Bounds on the lowest ²Σ⁺ and ⁴Σ⁺ levels of three electrons on charges 5/2 and 5/4 at R = 2.5 bohr

Three electrons move in the continuum around fixed point charges: X(1) and X(2) are a distance R apart, where R = 2.5. In atomic units Ĥ = h₁ + h₂ + h₃ + 1/r₁₂ + 1/r₁₃ + 1/r₂₃, with h = −∇²/2 − (5/2)/r_X(1) − (5/4)/r_X(2). Energies omit the Coulomb energy among the centres, (25/8)/2.5 = 1.25. The point group is C∞v, of whose rotations about the z axis only multiples of 45° are used to sort the states. In each of the sectors ²Σ⁺ (totally symmetric) and ⁴Σ⁺, the levels are E₀ ≤ E₁ ≤ …, with each multiplet counted once. Enclose E₀.

Bounds are rounded outwards (lower ones and ρ down, upper ones up). Percentage gaps come from the printed numbers.

The simplest bound unites the centres. With the hydrogen-like g_A = −∇²/2 − 3.75/r_A, h = (2/3)g_X(1) + (1/3)g_X(2), so dropping the repulsion and filling each g's shells gives at least −15.8203125 for doublets (1s² 2s) and −10.546875 for quartets (1s 2s 2p). The states of h below −0.358 are counted by the eigenvalues above 1 of its Birman–Schwinger kernel. Expanding that in 1300 Sturmians, with a bound on the rest, shows that eigenvalue number 30 is at most 0.978, so there are only 29: 9×σ + 6×π + 3×δ + φ. Gaussian orbitals |i⟩ approximate those, and 4×σ + 2×π more allow for correlation. Bounds on their residuals prove h ≥ Σ eᵢ|i⟩⟨i| − 0.358(1 − P), where P projects on all 37. These are the main ones used below, with their radius about the centre of charge, their mean inverse distance from each kind of centre (which shows where they sit) and their e:

orbital | √⟨r²⟩ | ⟨1/r_X(1)⟩ | ⟨1/r_X(2)⟩ | e
1σ | 1.07 | 2.50 | 0.40 | −3.630
2σ | 1.81 | 0.51 | 1.23 | −1.811
1π | 2.08 | 0.65 | 0.40 | −1.242
3σ | 2.72 | 0.66 | 0.28 | −1.119
4σ | 2.2 | 0.62 | 0.70 | −1.043
5σ | 3.8 | 0.31 | 0.42 | −0.760
1δ | 3.5 | 0.34 | 0.30 | −0.675
6σ | 5.3 | 0.32 | 0.18 | −0.562
1φ | 5.5 | 0.21 | 0.20 | −0.414

Without repulsion a configuration has its bare energy, the sum of its e. Bazley's projection restores part of the repulsion: by Cauchy–Schwarz, 1/r₁₂ is at least the operator that is (Q r₁₂ Q)⁻¹ on a set Q of orbital pairs and 0 elsewhere. One use of it is to split Ĥ into pairs, as half the sum of hᵢ + hⱼ + 2/rᵢⱼ. Each term is then above −4.598 (³Σ⁺) as a triplet and −4.891 (¹Σ⁺) as a singlet. That gives (3/4)(−4.598 − 4.891) ≥ −7.117 for doublets, which have on average 3/2 pairs of each kind, and (3/2)(−4.598) ≥ −6.897 for quartets, whose three pairs are all triplets. With the three projected repulsions kept together, a state with an electron outside P is only known to lie above the other two electrons' bound plus that electron's −0.358. That is a ceiling on the bounds, at −5.965 − 0.358 = −6.323 for doublets and −5.003 − 0.358 = −5.361 for quartets. With all pairs in Q, the sectors with the lowest bounds are:

sector | lowest configuration | bare | configurations | E₀ ≥
²Σ⁺ | (1σ)² 2σ | −3.630 − 3.630 − 1.811 = −9.071 | 1933 | −6.919
²Π | (1σ)² 1π | −3.630 − 3.630 − 1.242 = −8.502 | 2816 | ceiling
²Δ | (1σ)² 1δ | −3.630 − 3.630 − 0.675 = −7.935 | 2081 | ceiling
²Φ | (1σ)² 1φ | −3.630 − 3.630 − 0.414 = −7.674 | 1402 | ceiling
⁴Σ⁺ | 1σ 2σ 3σ | −3.630 − 1.811 − 1.119 = −6.560 | 797 | −5.406
⁴Π | 1σ 2σ 1π | −3.630 − 1.811 − 1.242 = −6.683 | 1313 | −5.398
⁴Δ | 1σ 2σ 1δ | −3.630 − 1.811 − 0.675 = −6.116 | 955 | ceiling
⁴Σ⁻ | 1σ (1π)² | −3.630 − 1.242 − 1.242 = −6.114 | 667 | ceiling
⁴Φ | 1σ 2σ 1φ | −3.630 − 1.811 − 0.414 = −5.855 | 634 | ceiling

The next bare energies in ²Σ⁺ are (1σ)² 3σ at −8.379, (1σ)² 4σ at −8.303 and (1σ)² 5σ at −8.020. The next bare energies in ⁴Σ⁺ are 1σ 2σ 4σ at −6.484, 1σ 2σ 5σ at −6.201 and 1σ 2σ 6σ at −6.003. With Q limited to pairs of the lowest orbitals (21 s in all), the ceiling and the first two levels' bounds are:

orbitals | ²Σ⁺ ceiling | E₀ ≥ | E₁ ≥ | ⁴Σ⁺ ceiling | E₀ ≥ | E₁ ≥
2 | −6.472 | −7.234 | −7.158 | −5.388 | −6.150 | −6.074
4 | −6.469 | −7.231 | −7.155 | −5.388 | −6.150 | −6.074
5 | −6.450 | −7.136 | −7.071 | −5.386 | −6.072 | −5.789
8 | −6.441 | −7.058 | −6.844 | −5.377 | −5.780 | −5.582
13 | −6.438 | −7.050 | −6.643 | −5.374 | −5.579 | −5.545
18 | −6.431 | −7.042 | −6.501 | −5.372 | −5.442 | −5.427
29 | −6.429 | −7.039 | ceiling | −5.371 | −5.425 | ceiling
33 | −6.386 | −6.991 | ceiling | −5.366 | −5.416 | ceiling
37 | −6.323 | −6.919 | ceiling | −5.361 | −5.406 | ceiling

For a normalized ψ of K symmetrized correlated Gaussians, λ = ⟨Ĥ⟩ is an upper bound and r = (Ĥ − λ)ψ is the residual. If λ < ρ ≤ E₁, then (Ĥ − E₀)(Ĥ − ρ) ≥ 0, which gives Temple's E₀ ≥ λ − ‖r‖²/(ρ − λ). Even with half its kinetic energy, h is certified to stay above −7.3. So with T the electrons' kinetic energy and any s > 0, Ĥ + c ≥ (T + s)/2 for c = 21.9 + s/2. Dividing the product by Ĥ + c discounts the residual's short wavelengths, and gives the weighted bound E₀ ≥ λ − μ(ρ + c)/(ρ − λ) for a certified μ ≥ 2⟨r|(T + s)⁻¹|r⟩. Both norms are rounded up far enough to cover the rounding of λ.

²Σ⁺ has ρ = −6.323, s = 5 and c = 24.4:

K | λ | ‖r‖² | μ | Temple's bound | weighted bound | seconds
4 | −6.706 | 12.9 | 0.146 | −40.4 | −13.597 | 0.3
8 | −6.766 | 9.86 | 0.0615 | −29.1 | −9.276 | 0.6
16 | −6.788 | 6.36 | 0.0218 | −20.5 | −7.636 | 1.1
32 | −6.797 | 3.24 | 0.00546 | −13.64 | −7.006 | 2.8
64 | −6.7998 | 1.79 | 0.00133 | −10.56 | −6.8503 | 8.9
128 | −6.80032 | 0.917 | 0.000258 | −8.73 | −6.81010 | 35
256 | −6.80041 | 0.403 | 4.38×10⁻⁵ | −7.645 | −6.80207 | 140

In the last row ρ − λ = 0.47741, so the weighted bound subtracts 4.38×10⁻⁵·18.077/0.47741 ≤ 0.00166.

⁴Σ⁺ has ρ = −5.361, s = 5 and c = 24.4:

K | λ | ‖r‖² | μ | Temple's bound | weighted bound | seconds
4 | −5.320 | 8.94 | 0.0904 | no bound | no bound | 0.3
8 | −5.359 | 6.15 | 0.0327 | no bound | no bound | 0.7
16 | −5.380 | 4.36 | 0.0178 | −234.9 | −23.217 | 1.6
32 | −5.389 | 2.43 | 0.00614 | −92.2 | −9.564 | 4.0
64 | −5.392 | 1.55 | 0.00153 | −55.4 | −6.332 | 11
128 | −5.393 | 0.834 | 0.000305 | −31.5 | −5.575 | 39
256 | −5.3933 | 0.493 | 6.80×10⁻⁵ | −20.7 | −5.4334 | 120

In the last row ρ − λ = 0.0323, so the weighted bound subtracts 6.80×10⁻⁵·19.039/0.0323 ≤ 0.0401.

Here are the lower bounds together. In brackets is each one's gap to the best upper bound, relative to the ionization energy (the ion's ground energy, from a separate trial function, less this level's upper bound: −5.856 + 6.800 = 0.944 for ²Σ⁺) and the mean electron repulsion (1.029 for ⁴Σ⁺).

method | ²Σ⁺ | ⁴Σ⁺
united centres | −15.821 (956%) | −10.547 (501%)
bare | −9.071 (241%) | −6.560 (113%)
pairs | −7.117 (34%) | −6.897 (146%)
Bazley, 37 orbitals | −6.919 (13%) | −5.406 (1.2%)
Temple | −7.645 (89%) | −20.7 (1488%)
weighted | −6.80207 (0.18%) | −5.4334 (3.9%)
E₀ ∈ | [−6.80207, −6.80041] | [−5.406, −5.3933]

⁴Σ⁺ − ²Σ⁺ is in [1.39441, 1.40877], and the first row whose bound on ⁴Σ⁺ proves that order is "bare". Adding 1.25 for the centres puts ²Σ⁺ above −5.553, at least 0.013 above separated centres with two 1s electrons on a charge 5/2 and one 1s electron on a charge 5/4 (at most −(5/2 − 5/16)² − 25/32 ≤ −5.566, by a screened 1s² trial function). The lowest doublet is ²Σ⁺, as the same methods give at least −6.323 in every other sector. With only ⁴Π ≥ −5.398 from Bazley's projection, this does not prove ⁴Σ⁺ to be the lowest quartet. The last trial functions have these means, which are not bounds (Σ runs over the electrons or their pairs, and equivalent centres are averaged):

state | kinetic energy | r₁₂ | Σ1/rᵢⱼ | Σ1/r_X(1) | Σ1/r_X(2)
²Σ⁺ | 5.729 | 2.24 | 2.044 | 4.782 | 2.094
⁴Σ⁺ | 4.414 | 3.51 | 1.029 | 3.365 | 1.939